Charge transfer with three strictly correlated electrons on 11 sites of a triangular lattice

A finite lattice model has three electrons, at most one per site. Along two unit vectors at 60°, the sites are A (3,0), B (2,1), C (0,2), D (1,2), E (2,2), F (8,0), G (8,1), H (10,1), J (7,2), K (8,2), L (9,2):

      A         F
     B           G   H
  C D E         J K L

The Coulomb pair energy 60/r is rounded to w = 60, 35, 30, 23, 12, 11, 11, 10, 10, 9, 9, 8, 8, 8, 7, 7, 6 at squared distances r² = 1, 3, 4, 7, 25, 28, 31, 36, 39, 43, 49, 52, 57, 64, 73, 81, 91. For 0 ≤ x ≤ 0.9 the mean occupations are ρ = A 0.3, B 0.5, C 0.4, D 0.9 − x, E 0.4, F 0.1, G 0.1, H 0.1, J 0.1, K x, L 0.1. A plan is a mixture of configurations (lists of occupied sites) with these means, and V(x) is the least mean repulsion of any plan.

The pair energies are
   B  C  D  E  F  G  H  J  K  L
A 60 23 30 35 12 11  8 11 10  8
B    35 60 60 11 10  8 11  9  8
C       60 30  8  8  6  9  8  7
D          60 10  9  7 10  9  8
E             11 11  8 12 10  9
F                60 23 35 30 23
G                   30 60 60 35
H                      23 35 60
J                         60 30
K                            60

Lower bounds. For a potential u on the sites, let c be the least of repulsion minus summed u over the 165 configurations. Averaging over a plan gives V(x) ≥ c + Σ u_i ρ_i(x), a line of slope u_K − u_D. Each u below is optimal at the stated x, and a configuration that attains c is in brackets.
1. At x = 0, u = (50, 87, 75, 112, 87, 6, 4, 0, 6, 3, 1) has c = 113 − 237 = −124 (ACD) and Σuρ = 225.8 − 109x, so V ≥ 101.8 − 109x.
2. At x = 0.9, u = (9, 20, 2, 10, 16, 0, 29, 2, 25, 35, 9) has c = 41 − 46 = −5 (ACK) and Σuρ = 35.4 + 25x, so V ≥ 30.4 + 25x.
3. Lines 1 and 2 cross at x ≈ 0.53, where u = (14, 43, 12, 38, 39, 5, 5, 0, 6, 4, 1) has c = 50 − 57 = −7 (ADG) and Σuρ = 82 − 34x, so V ≥ 75 − 34x.
4. Lines 1 and 3 cross at x ≈ 0.36, where u = (44, 74, 42, 68, 69, 5, 4, 0, 6, 3, 1) has c = 88 − 155 = −67 (ACE) and Σuρ = 157.4 − 65x, so V ≥ 90.4 − 65x.
5. Lines 2 and 3 cross at x ≈ 0.76, where u = (12, 36, 5, 26, 32, 3, 14, 0, 8, 13, 5) has c = 50 − 52 = −2 (ADG) and Σuρ = 62.8 − 13x, so V ≥ 60.8 − 13x.
6. Lines 1 and 4 cross at x ≈ 0.26, where u = (44, 74, 68, 99, 74, 5, 4, 0, 6, 3, 1) has c = 113 − 211 = −98 (ACD) and Σuρ = 197.7 − 96x, so V ≥ 99.7 − 96x.
7. Lines 3 and 4 cross at x ≈ 0.50, where u = (44, 73, 42, 68, 69, 5, 5, 0, 6, 4, 1) has c = 88 − 155 = −67 (ACE) and Σuρ = 157 − 64x, so V ≥ 90 − 64x.
8. Lines 3 and 5 cross at x ≈ 0.68, where u = (19, 43, 12, 33, 39, 5, 5, 0, 6, 4, 1) has c = 50 − 57 = −7 (ADG) and Σuρ = 79 − 29x, so V ≥ 72 − 29x.
9. Lines 1 and 6 cross at x ≈ 0.16, where u = (45, 82, 75, 107, 82, 6, 4, 0, 6, 3, 1) has c = 113 − 227 = −114 (ACD) and Σuρ = 215.3 − 104x, so V ≥ 101.3 − 104x.

Upper bounds. At both ends, and wherever the highest line changes, a plan attains it:
x = 0: 0.2 CDE + 0.1 ACD + 0.1 ACE + 0.1 ADE + 0.1 BDF + 0.1 BDG + 0.1 BDH + 0.1 BDJ + 0.1 BDL costs 0.2·150 + 0.1·113 + 0.1·88 + 0.1·125 + 0.1·81 + 0.1·79 + 0.1·75 + 0.1·81 + 0.1·76 = 101.8.
Lines 1 and 9, x = 0.5/5 = 0.1: 0.2 ACE + 0.1 ACD + 0.1 BDF + 0.1 BDG + 0.1 BDJ + 0.1 BDK + 0.1 BDL + 0.1 CDE + 0.1 DEH costs 0.2·88 + 0.1·113 + 0.1·81 + 0.1·79 + 0.1·81 + 0.1·78 + 0.1·76 + 0.1·150 + 0.1·75 = 90.9.
Lines 9 and 6, x = 1.6/8 = 0.2: 0.2 ACE + 0.2 BDK + 0.1 ACD + 0.1 BDG + 0.1 BDJ + 0.1 BDL + 0.1 CEF + 0.1 DEH costs 0.2·88 + 0.2·78 + 0.1·113 + 0.1·79 + 0.1·81 + 0.1·76 + 0.1·49 + 0.1·75 = 80.5.
Lines 6 and 4, x = 9.3/31 = 0.3: 0.3 BDK + 0.2 ACE + 0.1 ADL + 0.1 BDG + 0.1 BDJ + 0.1 CEF + 0.1 CEH costs 0.3·78 + 0.2·88 + 0.1·46 + 0.1·79 + 0.1·81 + 0.1·49 + 0.1·44 = 70.9.
Lines 4 and 7, x = 0.4: 0.2 BDK + 0.1 ACE + 0.1 ADJ + 0.1 ADL + 0.1 BCK + 0.1 BDG + 0.1 BEK + 0.1 CEF + 0.1 CEH costs 0.2·78 + 0.1·88 + 0.1·51 + 0.1·46 + 0.1·52 + 0.1·79 + 0.1·79 + 0.1·49 + 0.1·44 = 64.4.
Lines 7 and 3, x = 15/30 = 0.5: 0.2 BCK + 0.2 BEK + 0.1 ADH + 0.1 ADJ + 0.1 ADL + 0.1 BDG + 0.1 CEF + 0.1 CEK costs 0.2·52 + 0.2·79 + 0.1·45 + 0.1·51 + 0.1·46 + 0.1·79 + 0.1·49 + 0.1·48 = 58.
Lines 3 and 8, x = 3/5 = 0.6: 0.2 BCK + 0.2 BEK + 0.2 CEK + 0.1 ADG + 0.1 ADH + 0.1 ADJ + 0.1 BFL costs 0.2·52 + 0.2·79 + 0.2·48 + 0.1·50 + 0.1·45 + 0.1·51 + 0.1·42 = 54.6.
Lines 8 and 5, x = 11.2/16 = 0.7: 0.2 BCK + 0.2 CEK + 0.1 ADG + 0.1 ADK + 0.1 AEK + 0.1 BEK + 0.1 BFL + 0.1 BHJ costs 0.2·52 + 0.2·48 + 0.1·50 + 0.1·49 + 0.1·55 + 0.1·79 + 0.1·42 + 0.1·42 = 51.7.
Lines 5 and 2, x = 30.4/38 = 0.8: 0.2 AEK + 0.2 BCK + 0.2 CEK + 0.1 ADK + 0.1 BFK + 0.1 BGL + 0.1 BHJ costs 0.2·55 + 0.2·52 + 0.2·48 + 0.1·49 + 0.1·50 + 0.1·53 + 0.1·42 = 50.4.
x = 0.9: 0.2 AEK + 0.2 CEK + 0.1 ACK + 0.1 BCK + 0.1 BFK + 0.1 BGK + 0.1 BHK + 0.1 BJL costs 0.2·55 + 0.2·48 + 0.1·41 + 0.1·52 + 0.1·50 + 0.1·79 + 0.1·52 + 0.1·49 = 52.9.
Mixing neighbouring plans attains it in between, so V is exact throughout. Its greatest sag below its end-to-end chord is 16.63, and relative to that the largest gap was 79% with 2 lines, 26% with 3, 10% with 4, 7.6% with 5, 2.3% with 6 or 7 and 1.9% with 8.

At a kink two potentials are optimal, so their difference stops a combination of counts n from fluctuating:
x | slope | in every optimal plan
0.1 | −109 → −104 | n(ABDE) = 2
0.2 | −104 → −96 | 8n(BDE) + 7n(C) + n(AF) = 16, and also n(BCDE) = 2
0.3 | −96 → −65 | 31n(D) + 26n(C) + 5n(E) = 31, and also n(CD) = 1
0.4 | −65 → −64 | n(GK) − n(B) = 0
0.5 | −64 → −34 | n(ABCDE) = 2
0.6 | −34 → −29 | n(A) − n(D) = 0
0.7 | −29 → −13 | 16n(GK) + 11n(L) + 9n(J) + 7n(H) + 5n(F) = 16, and also n(FGHK) = 1
0.8 | −13 → 25 | 38n(K) + 33n(J) + 31n(G) + 20n(L) + 18n(H) + 13n(ACF) = 51, and also n(BDE) = 1
For any bias b between −13 and 25, V(x) − bx is least at x = 0.8.